Two bosons and an impurity in a one-dimensional trap

Two identical bosons A of mass 1 and an atom B of mass 4 move on a continuous line, each in a harmonic trap with ħ = ω = 1. Pairs repel by gδ(x − x′), with g(AA) = 3 and g(AB) = 5. E is the second level of even parity of the internal motion, without the centre of mass's ½.

Bounds are rounded outwards (lower ones down, upper ones up). Gaps come from the printed numbers.

In mass-scaled coordinates this is a plane oscillator, where a pair of reduced mass μ makes a δ line of strength γ = g√μ: 3√(1/2) = 2.1213 for AA and 5√(4/5) = 4.4721 for AB. Each ordering fills a wedge of angle φ, with cos²φ = (1/2) × (4/5)/1² = 2/5 (50.768°) for AAB and cos²φ = (4/5) × (4/5)/4² = 1/25 (78.463°) for ABA. Free levels are 1, 3, 3, 5, 5, 5, 7, 7, …, and hard cores on all three pairs give 1 + 180°/50.768° in AAB, so 3 ≤ E ≤ 4.546.

In the free states with (2, 0) and (0, 2) quanta along and across AA, √π V = 2.1213 × [[1, 0], [0, 1/2]] + 2 × 4.4721 × [[17/50, 9/25], [9/25, 11/25]] ≈ [[5.162, 3.220], [3.220, 4.996]], with eigenvalues 1.858 and 8.300, so first order estimates 3 + 1.858/√π = 4.048.

Weinstein weakens each line by letting it act on only n Hermite modes. With G their free resolvent, each negative eigenvalue of 1/γ + G(ε) is a level lifted above ε. Take ε = 3.18 and the mode exp(−x²/2), which leaves 2.68 for the motion across. On one line G = Γ(−1.09)/2Γ(−0.59) = −1.4747. Between lines √π G = Σⱼ C(2j, j) 4⁻ʲ cos²ʲφ/(2j + 1 − ε):
AA and AB: −1/2.18 − (1/5)/0.18 + (3/50)/1.82 + (1/50)/3.82 + (7/1000)/5.82 + …, so the whole series gives G = −0.8632
AB and the other AB: −1/2.18 − (1/50)/0.18 + (3/5000)/1.82 + 2.00×10⁻⁵/3.82 + 7.00×10⁻⁷/5.82 + …, so G = −0.3213.
On AA and the normalized sum of the AB modes (whose coupling to AA gains √2), 1/γ + G = [[0.4714 − 1.4747, −1.2207], [−1.2207, 0.2236 − 1.4747 − 0.3213]], with eigenvalues −2.54 and −0.034. Of three free levels under 3.18, one can stay, so E ≥ 3.18. At 3.23, [[−0.652, −1.019], [−1.019, −1.202]] lifts one of three, too few.

Rayleigh–Ritz with polynomials in each wedge's polar coordinates gives upper bounds. Gaps are relative to the shift from 3, about 0.611.
n | trial functions | lower | upper | gap | time
1 | 6 | 3.18 | 4.49 | 214% | 90 ms
2 | 15 | 3.607 | 3.637 | 4.9% | 90 ms
4 | 45 | 3.61069 | 3.61130 | 0.10% | 0.10 s
8 | 91 | 3.61113 | 3.61129 | 0.026% | 0.14 s
16 | 191 | 3.611241 | 3.611290 | 0.0080% | 0.25 s
32 | 305 | 3.611274 | 3.611290 | 0.0026% | 0.59 s
So 3.611274 ≤ E ≤ 3.611290. Eight modes give 3.116 without AA (whose trial ⟨V⟩ is 0.420) and 3.454 without AB (whose trial ⟨V⟩ is 0.052).

The same methods enclose the other low levels of this symmetry.
level | free | bounds (lower at n = 8) | all cores hard
lowest | 1 | [2.9395, 2.9407] | 1 + 180°/78.463° ≈ 3.294 in ABA
third | 3 | [4.8421, 4.8463] | 3 + 180°/78.463° ≈ 5.294 in ABA
fourth | 5 | [5.53918, 5.53961] | 3 + 180°/50.768° ≈ 6.546 in AAB
fifth | 5 | [6.687619, 6.687645] | 5 + 180°/78.463° ≈ 7.294 in ABA
sixth | 5 | [6.754, 6.765] | 1 + 540°/78.463° ≈ 7.882 in ABA

Scaling all couplings:
g(AA), g(AB) | lower at n = 16 | upper
0.3, 0.5 | 3.0931674 | 3.0931676
1.5, 2.5 | 3.350855 | 3.350871
6, 10 | 3.953077 | 3.953103
30, 50 | 4.4091349 | 4.4091354